A Delsarte–Yudin test of the axes through a regular simplex with 5 vertices as a ground state of exp(−r²) on ℝP³

N = 5 undirected axes in ℝ⁴ act as classical particles. Two at an angle θ have the distance r = sin θ. (As unit quaternions they are orientations of a rigid body, and θ is half the rotation angle.) The energy E sums exp(−r²) over all 10 pairs, and E₀ is its minimum. The candidate is the axes through the vectors in ℝ⁵ with 1 entry 4 and 4 entries −1, normalized, in the hyperplane of zero sum.

Bounds are rounded outwards (lower ones down, upper ones up).

Each has squared length 20. Moving j of the positive entries, in C(1, j) C(4, j) ways, lowers the dot product by 25j, so the inner product of the unit vectors is 1 − (5/4)j. For axes these inner products are squared.

With t = cos²θ, a pair has f(t) = exp(t − 1). The zonal polynomials of ℝP³ are P₁ = (4t − 1)/3, P₂ = (16t² − 12t + 1)/5, P₃ = (64t³ − 80t² + 24t − 1)/7, … Decimals are calculated from unrounded values, and then rounded.
t | partners n | f | P₁ | P₂ | P₃
1/16 | 4 | 0.39160563 | −1/4 | 1/16 | 13/448
So E/N = ½ Σ n f = 0.7832113. The candidate's structure factors S_k = 1 + Σ n P_k are S₁ = 0, S₂ = 5/4, S₃ = 125/112, so it's a 1-design. Any configuration's S_k are sums of squares, and for h = Σ c_k P_k,
2E/N = 5c₀ − h(1) + Σ n (f − h) + Σ_(k≥1) c_k S_k.
A bound needs h ≤ f and c₁, c₂, … ≥ 0.

Equality needs h to touch f at the candidate's value of t, tangentially. That takes degree 1, which the design's strength covers. At t = 1/16, f = 0.39160563 and f′ = 0.39160563, so the tangent is h = 0.46503168 + 0.29370422 P₁. The slack f − h = (t − 1/16)² f⁽²⁾(ξ)/2 is nonnegative, like every derivative of f.

Hence E₀/N ≥ (5c₀ − h(1))/2 ≈ (5 × 0.46503168 − 0.7587359)/2. Both slack sums vanish exactly on the candidate, so it is a ground state, and 0.783211 ≤ E₀/N ≤ 0.783212. Newton's products have no negative coefficient on P₁, P₂, …, so the proof works for every f with nonnegative derivatives: the candidate is universally optimal in Cohn and Kumar's sense.